A ground-state bootstrap for the O'Brien–Fendley chain

Each site n ∈ ℤ has a spin ½, with Pauli matrices Xₙ, Yₙ, Zₙ, and

H = Σₙ [−XₙXₙ₊₁ − Zₙ − ZₙXₙ₊₁Xₙ₊₂ − XₙXₙ₊₁Zₙ₊₂].

Without a trial state, bound ⟨XₙXₙ₊₁⟩ and the energy per site, e, in every translation-invariant ground state.

Bounds are rounded outwards (lower ones down, upper ones up). Widths and percentages come from the printed bounds.

A ground state is stationary and no local operator A can lower its energy, so ⟨[H, A]⟩ = 0 and ⟨A†[H, A]⟩ ≥ 0. Here

[H, Xₙ] = 2i(−Yₙ − Xₙ₋₂Xₙ₋₁Yₙ − YₙXₙ₊₁Xₙ₊₂),
[H, Yₙ] = 2i(Xₙ − Xₙ₋₁Zₙ − ZₙXₙ₊₁ + Xₙ₋₂Xₙ₋₁Xₙ − Zₙ₋₂Xₙ₋₁Zₙ − Xₙ₋₁ZₙZₙ₊₁ − Zₙ₋₁ZₙXₙ₊₁ + XₙXₙ₊₁Xₙ₊₂ − ZₙXₙ₊₁Zₙ₊₂),
[H, Zₙ] = 2i(Xₙ₋₁Yₙ + YₙXₙ₊₁ + Zₙ₋₂Xₙ₋₁Yₙ + Xₙ₋₁YₙZₙ₊₁ + Zₙ₋₁YₙXₙ₊₁ + YₙXₙ₊₁Zₙ₊₂).

A semidefinite program over locally translation-invariant density matrices on four spins gives only ⟨XₙXₙ₊₁⟩ ≥ −1. Each line adds one equation, or the real part of one inequality, rescaled and with its strings translated to the origin. It was picked for its gain and brevity, from up to 12 violated ones tried at that step. Its value at the previous optimum and the program's new bound follow. Any last steps that gained almost nothing are left out.
- A = Y₁Y₂ + Z₁Z₂: ⟨Z₁ + 2X₁X₂ − 2X₁X₃ + 2X₁X₂Z₃ + 2Z₁X₂X₃ − Z₁X₂X₄ − X₁X₃Z₄⟩ ≥ 0 (was −4.00), and now ⟨XₙXₙ₊₁⟩ ≥ −0.693.
- A = X₁Z₂ + iY₁Z₂: ⟨Z₁ + X₁X₂ + 3X₁X₂Z₃ − Z₁X₂X₃Z₄⟩ ≥ 1 (was 0.18), and now ⟨XₙXₙ₊₁⟩ ≥ −0.624.
- A = Y₁X₂: ⟨Z₁ − X₁X₂ + Y₁Y₂ + Z₁Z₂ − X₁X₃ + Z₁Z₃ + X₁Z₂X₃ − X₁X₂X₃X₄ + Y₁Y₂X₃X₄ + Z₁X₂Z₃X₄⟩ = 0 (was −0.88), and now ⟨XₙXₙ₊₁⟩ ≥ −0.597.
- A = Y₁X₂ + 3iY₁Y₂: ⟨10Z₁ + 7X₁X₂ − 3Z₁Z₂ + 7X₁X₂Z₃ + 11Z₁X₂X₃ − 3X₁X₂Z₃Z₄ − 3Z₁X₂X₃Z₄⟩ ≥ 3 (was 0.96), and now ⟨XₙXₙ₊₁⟩ ≥ −0.579.

Starting afresh from ⟨XₙXₙ₊₁⟩ ≤ 1:
- A = 2X₁ + iY₁: ⟨5Z₁ − 6X₁X₂ + 7X₁X₂Z₃ + 7Z₁X₂X₃⟩ ≥ 4 (was −6.00), and now ⟨XₙXₙ₊₁⟩ ≤ 0.754.
- A = X₁Y₂: ⟨Z₁ − X₁X₂ + Y₁Y₂ + Z₁Z₂ − X₁X₃ + Z₁Z₃ + X₁Z₂X₃ − X₁X₂X₃X₄ + X₁X₂Y₃Y₄ + X₁Z₂X₃Z₄⟩ = 0 (was −0.95), and now ⟨XₙXₙ₊₁⟩ ≤ 0.721.
- A = X₁X₂ + Y₁Y₂ + Z₁Z₂: ⟨2X₁X₂ − 2X₁X₃ + 3X₁X₂Z₃ − 2X₁Z₂X₃ + 3Z₁X₂X₃ − X₁X₂Z₄ − Z₁X₂X₄ − X₁X₃Z₄ − Z₁X₃X₄⟩ ≥ 0 (was −0.14), and now ⟨XₙXₙ₊₁⟩ ≤ 0.715.

Starting afresh from e ≤ 1.598:
- A = X₁Y₂ + iY₁Y₂: ⟨2Z₁ + X₁X₂ − Z₁Z₂ + 3X₁X₂Z₃ + Z₁X₂X₃ − Z₁X₂X₃Z₄ − Z₁Z₂X₃X₄⟩ ≥ 1 (was −4.20), and now e ≤ 0.468.
- A = Y₂ − iZ₁X₂ + 2Z₁Y₂: ⟨2Z₁ + 6X₁X₂ + Y₁Y₂ + 2Z₁Z₂ + 2X₁X₂Z₃ + Y₁Y₂Z₃ + 11Z₁X₂X₃ + Z₁Y₂Y₃ − Z₁X₃X₄ + 2Z₁Z₂X₃X₄⟩ ≥ 2 (was −7.66), and now e ≤ 0.080.
- A = X₁ − iY₁ − 2iY₁Z₂: ⟨5Z₁ + 9X₁X₂ + 2Z₁Z₂ + 10X₁X₂Z₃ + 4Z₁X₂X₃ + 2X₁X₂Z₄ + 2X₁X₂Z₃Z₄ + 2Z₁X₂X₃Z₄⟩ ≥ −1 (was −2.49), and now e ≤ 0.069.

The state may be averaged over complex conjugation and over the Pauli strings that commute with H, which settles many equations. With the remaining ones that fit the window (for single strings A within it), and the inequalities of all A on k adjacent spins, the bounds are as follows. Widths are those of e, relative to the estimate |e| ≈ 2.09001 from the trial state below.

spins | k | equations | ⟨XₙXₙ₊₁⟩ | e | width / |e| | time
3 | 1 | 0 | −0.841 to 0.798 | −2.450 to 0.529 | 143% | 0.05 s
4 | 2 | 2 | −0.473 to 0.693 | −2.193 to −0.089 | 101% | 0.08 s
5 | 3 | 10 | 0.336 to 0.663 | −2.102 to −1.676 | 20% | 0.4 s
6 | 3 | 46 | 0.395 to 0.653 | −2.102 to −1.758 | 16% | 5 s

A matrix-product state of bond dimension 32 has ⟨XₙXₙ₊₁⟩ = 0.6068 and proves e ≤ −2.09001. On six spins:

conditions | ⟨XₙXₙ₊₁⟩
equations only | −0.794 to 0.663
equations, k = 1 | −0.532 to 0.663
equations, k = 2 | −0.032 to 0.663
equations, k = 3 | 0.395 to 0.653
e ≤ −2.09001 only | 0.541 to 0.679
equations, k = 3, e ≤ −2.09001 | 0.577 to 0.634

The interval from commutators, of width 0.258, is 1.9 times wider than the one from the trial energy, of width 0.138. On six spins positivity alone gives e ≥ −2.102, and commutators add nothing to these digits. Without a trial state, the best bounds are 0.395 ≤ ⟨XₙXₙ₊₁⟩ ≤ 0.653 and −2.102 ≤ e ≤ −1.758. They come from the first table's row for six spins. The programs' certificates are not printed.